A particle in a polyiamond of ten triangles

▲A ▼B ▲C ·· ··
▼D ▲E ▼F ▲G ▼H
▲I ▼J ·· ·· ··

These equilateral triangles of side 1 are joined along their common edges. Bound the lowest eigenvalue λ₁ of the continuum −∇² with hard walls. How much must be known about the higher levels?

Bounds are rounded outwards (lower ones down, upper ones up), and the tabulated levels μ are rounded down and Ritz values up. Gaps come from the printed bounds.

The area is 5√3/2, so Faber–Krahn gives λ₁ ≥ 4.195. Along the three lattice directions, chord lengths ℓ are at most (3, 3, 2) in E and F; (3, 2, 2) in C and D; (2, 2, 2) in A and B. Each chord costs at least π²/ℓ², |∇ψ|² is 2/3 of the three squared derivatives' sum, and no triangle, listed or not, has a smaller Σ1/ℓ² than the first, so λ₁ ≥ (2π²/3)(1/9 + 1/9 + 1/4) ≥ 3.107.

Crouzeix–Raviart functions are linear on each triangle and match only at edge midpoints. Their lowest level μ obeys μu = 16u − 4s, where s sums u over the other edges of an edge's two triangles. By Collatz–Wielandt, the largest s/u for any positive u on the 10 inner edges bounds μ from below:

edge | u | s | s/u ≤
AB | 11 | 15 + 15 = 30 | 2.728
AD | 15 | 11 + 31 = 42 | 2.800
BC | 15 | 11 + 31 = 42 | 2.800
CF | 31 | 15 + 43 + 30 = 88 | 2.839
DE | 31 | 15 + 43 + 30 = 88 | 2.839
EF | 43 | 31 + 31 + 30 + 30 = 122 | 2.838
EJ | 30 | 31 + 43 + 11 = 85 | 2.834
FG | 30 | 31 + 43 + 11 = 85 | 2.834
GH | 11 | 30 | 2.728
IJ | 11 | 30 | 2.728

So μ ≥ 16 − 4×88/31 = 144/31, from CF and DE. Liu's bound 1/λ₁ ≤ 1/μ + (0.1893h)² allows for what such functions miss on triangles of side h. With h = 1 it gives λ₁ ≥ 3.982. From above, take a continuous piecewise linear ψ with these values on the lattice with h = 1/2, where dots lie on the wall:

     ·   ·   ·
   ·  10  11   ·
 ·  11  19  14   ·   ·   ·
   ·  14  16   8   2   ·
     ·   8   ·   ·   ·
   ·   2   ·
 ·   ·   ·

With Σψ² = 1487 and Σψψ′ = 2932 over neighbouring pairs, λ₁ ≤ 32(4461 − 2932)/(4461 + 2932) ≤ 6.619. On finer meshes, the same two methods give:

h | edges | μ | lower | upper | gap/upper | time
1/2 | 50 | 5.4546 | 5.200 | 6.614 | 21% | 8 ms
1/4 | 220 | 5.7148 | 5.642 | 6.062 | 6.9% | 20 ms
1/8 | 920 | 5.80078 | 5.782 | 5.907 | 2.1% | 30 ms
1/16 | 3760 | 5.828 | 5.823 | 5.862 | 0.67% | 0.2 s (also bounding λ₂ to λ₅)

The finest mesh also proves λ₂ ≥ ρ = 13. For a normalized trial state u of energy Λ < ρ and a field σ with div σ = −Λu, let η² = ∫|σ − ∇u|². Lehmann–Goerisch gives 1/λ₁ ≤ 1/Λ + ρη²/(Λ²(ρ − Λ)).

degree | triangles | η² | lower | upper Λ | gap/upper | time
2 | 40 | 0.059 | 5.78 | 5.891 | 1.9% | 10 ms
4 | 40 | 0.0083 | 5.832 | 5.848 | 0.27% | 20 ms
2 | 108, graded | 0.016 | 5.829 | 5.858 | 0.50% | 20 ms
4 | 176, graded | 5.1×10⁻⁵ | 5.842428 | 5.842521 | 0.0016% | 40 ms

Keep degree 4 without grading, whose lowest Ritz values are 5.848, 13.18, 14.23 and 20.16. With n states, ρ must bound level n + 1 and exceed the n-th of these.

n | source of ρ | ρ | λ₁ ≥ | gap/5.848
1 | two equal discs (Krahn–Szegő) | 8.39 | 5.820 | 0.48%
1 | h = 1/2 | 10.6 | 5.829 | 0.32%
1 | h = 1/4 | 12.3 | 5.832 | 0.27%
1 | h = 1/16 | 13.0 | 5.832 | 0.27%
2 | h = 1/16 | 14.1 | 5.833 | 0.26%
4 | h = 1/16 | 21.2 | 5.836 | 0.21%